Heat-bath dynamics of the paths of a 4-state Markov chain

A doubly infinite sequence of the letters a, b, c, d is a stationary Markov chain, whose transition matrix is [[2,1,0,1], [2,0,2,0], [2,1,0,1], [1,1,1,1]]/4. At rate 1 each site is redrawn given all the others. Bound the generator's gap Δ in equilibrium.

All bounds are rounded outwards (lower ones down, upper ones up). The percentage width comes from the printed bounds, as does the percentage after “at least”, which is rounded down.

Minus the generator is H = Σhᵢ, with projectors hᵢ = 1 − (conditional average over site i). In each context, with a dot for that site, the odds of a:b:c:d are
4:2:0:1 in a·a c·a
2:0:0:1 in a·b a·d c·b c·d
0:2:0:1 in a·c c·c d·c
1:0:1:0 in b·a b·b b·d
2:2:2:1 in d·a
1:0:1:1 in d·b d·d
The moves connect all fillings of 3 or more sites, so only constants are invariant.

On 2 free sites (in parentheses) between fixed ones, the slowest blocks of H are
a(aa,ab,ad,ba,bc,da,db,dc,dd)a (and 1 more with this spectrum): [[36,−12,−6,−12,0,−6,0,0,0], [−24,44,−6,0,0,0,−14,0,0], [−24,−12,50,0,0,0,0,0,−14], [−24,0,0,51,−21,−6,0,0,0], [0,0,0,−21,35,0,0,−14,0], [−24,0,0,−12,0,66,−12,−12,−6], [0,−28,0,0,0,−12,58,−12,−6], [0,0,0,0,−28,−12,−12,58,−6], [0,0,−28,0,0,−12,−12,−12,64]]/42, characteristic polynomial x(x − 1)(x − 2)³(1029x⁴ − 4116x³ + 5796x² − 3360x + 667), eigenvalues 0, 0.436, 0.779, 1, 1.22, …
d(12 fillings, from aa)a: characteristic polynomial x(x − 1)²(x − 2)⁵(1029x⁴ − 4116x³ + 5796x² − 3360x + 667), eigenvalues 0, 0.436, 0.779, 1 (×2), 1.22, …

A short certificate, checked exactly, is M = {h₁,h₂} + ΣᵢΣ_P aᵢ(P) Pᵢ ≥ 0, where h = ΣP, with one projector P for each context:
context | a₁, a₂ | 1 − Σa
a·a | 0.55, 0.38 | 0.07
a·b, a·d | 0.6, 0.33 | 0.07
a·c, c·c | 0.75, 0.18 | 0.07
b·a | −0.1, 1.03 | 0.07
b·b | 0.15, 0.78 | 0.07
b·d | 0.3, 0.63 | 0.07
c·a | 0.56, 0.37 | 0.07
c·b, c·d | 0.4, 0.53 | 0.07
d·a | 0.52, 0.41 | 0.07
d·b | 0.48, 0.45 | 0.07
d·c | 1.2, −0.27 | 0.07
d·d | 0.35, 0.58 | 0.07
The anticommutators have total weight 1 at distance 1, as in H², and farther terms commute and have products ≥ 0. So the translates of M add up to at most H² − 0.07H, and Δ ≥ 0.07.

The transfer matrix on a, b, c, d is [[2,1,0,1], [2,0,2,0], [2,1,0,1], [1,1,1,1]]/4. From (4x + 1)x²(x − 1) = 0 its top eigenvalue is 1, with left vector (9, 4, 3, 4) and right (1, 1, 1, 1). So P(aa) = 9/40, P(ab) = 9/80, P(ad) = 9/80, P(ba) = 1/10, P(bc) = 1/10, P(ca) = 3/40, P(cb) = 3/80, P(cd) = 3/80, P(da) = 1/20, P(db) = 1/20, P(dc) = 1/20, P(dd) = 1/20.

Upper bounds. A test function Σₓe^(ikx)uₓ gives Δ ≤ f/S, its Dirichlet form over its variance, per site. Below, [w] is 1 where the string w occurs and 0 elsewhere. For u = [b] − [c] at k = π, f sums probability × rate × |change|² over one direction of each move that contributes: (d→b)a 1/20 × 2/7 × 1; (d→b)c 1/20 × 2/3 × 1; a(b→a)a 9/160 × 4/7 × 1; b(c→a) 1/10 × 1/2 × 1; c(b→a)a 3/160 × 4/7 × 1; d(b→a)a 1/40 × 2/7 × 1; d(c→a)a 1/40 × 2/7 × 1; d(c→a)b 1/80 × 1/3 × 1; d(c→a)d 1/80 × 1/3 × 1; d(c→b)a 1/40 × 2/7 × 4; d(d→c)a 1/80 × 2/7 × 1; d(d→c)b 1/80 × 1/3 × 1; d(d→c)d 1/80 × 1/3 × 1. S is the Fourier sum of the covariances at all distances. The best few distinct bounds from each length of string, with k the best multiple of π/2 or π/3 for each u:
u | mean | covariance at distance 0, 1, … | k | S | f | Δ ≤
[b] | 1/5 | 4/25, −1/25, 1/100 | π | 4/15 | 11/105 | 11/28
[c] | 3/20 | 51/400, −9/400, 9/1600 | π | 3/16 | 71/840 | 142/315
[a] − [b] | 1/4 | 47/80, −1/20, 0 | π | 11/16 | 113/280 | 226/385
[b] − [c] | 1/20 | 139/400, −7/50, 19/400 | π | 181/240 | 57/280 | 0.270
[bc] | 1/10 | 9/100, −1/100, 1/400 | π | 7/60 | 1/12 | 5/7
[cb] | 3/80 | 231/6400, −9/6400, 21/6400 | π | 63/1280 | 17/420 | 0.823
Optimizing u on 2, 3, 4, 5 sites (8, 24, 72, 216 parameters, 0.2 s) gives Δ ≤ 0.2374, 0.23366, 0.233230, 0.233218 at k = π.

Lower bounds. Let εₘ be the least nonzero level of m consecutive terms with the worst fixed boundary. Terms more than 1 apart commute, so their products are ≥ 0, and ‖h‖ ≤ 1. Squaring the block and adding its translates, as Knabe did, then gives Δ ≥ (mεₘ − 1)/(m − 1). Gosset and Mozgunov's weights j(m + 1 − j) on the terms give (35/32)(ε₅ − 1/7) at m = 5. More flexibly, a semidefinite program makes Σᵢⱼhᵢhⱼ/(m − |i − j|) − γΣhᵢ/m + Y⊗1 − 1⊗Y ≥ 0 on the block, where Y acts on the excited states of m − 1 terms, within each class of strings that they connect. Over all translates Y cancels and only distant products are missing, so H² ≥ γH and Δ ≥ γ.
m | largest matrix | εₘ ≥ | that boundary | Knabe | Gosset–Mozgunov | unknowns in Y | γ | seconds
2 | 12 | 0.4356 | a…a | none | none | 28 | 0.162 | 0.09
3 | 36 | 0.3093 | a…b | none | 0.0129 | 354 | 0.2278 | 0.2
4 | 108 | 0.2782 | a…b | 0.0376 | 0.0930 | 3492 | 0.233131 | 12
5 | 324 | 0.2633 | a…b | 0.0791 | 0.131 | – | not run | 0.3

What mattered at m = 3. Each version of that inequality is limited by a worst block state (uncertified), whose products at distance 0, 1, … add up to about the best γ, in units of its energy. With Y = 0 it has 25, 50, 25% of its energy on successive terms (averaged over degenerate states), whereas Y forces equal shares.
version | % of its energy in the leading contexts | products by distance | γ
Y = 0 | d·a: 24, a·a: 21, d·d: 10, c·a: 9, the rest: 36 | 1.000, −1.037, 0.004 | none
no products beyond distance 1 | d·a: 36, a·a: 27, b·a: 9, d·d: 5, the rest: 23 | 1.000, −0.816 | 0.183
full | d·a: 31, a·a: 26, b·a: 9, c·a: 6, the rest: 28 | 1.000, −0.787, 0.015 | 0.2278

So 0.233131 ≤ Δ ≤ 0.233218, a width of 0.037% of the upper bound. The level ε₅ exceeds Δ by at least 12%.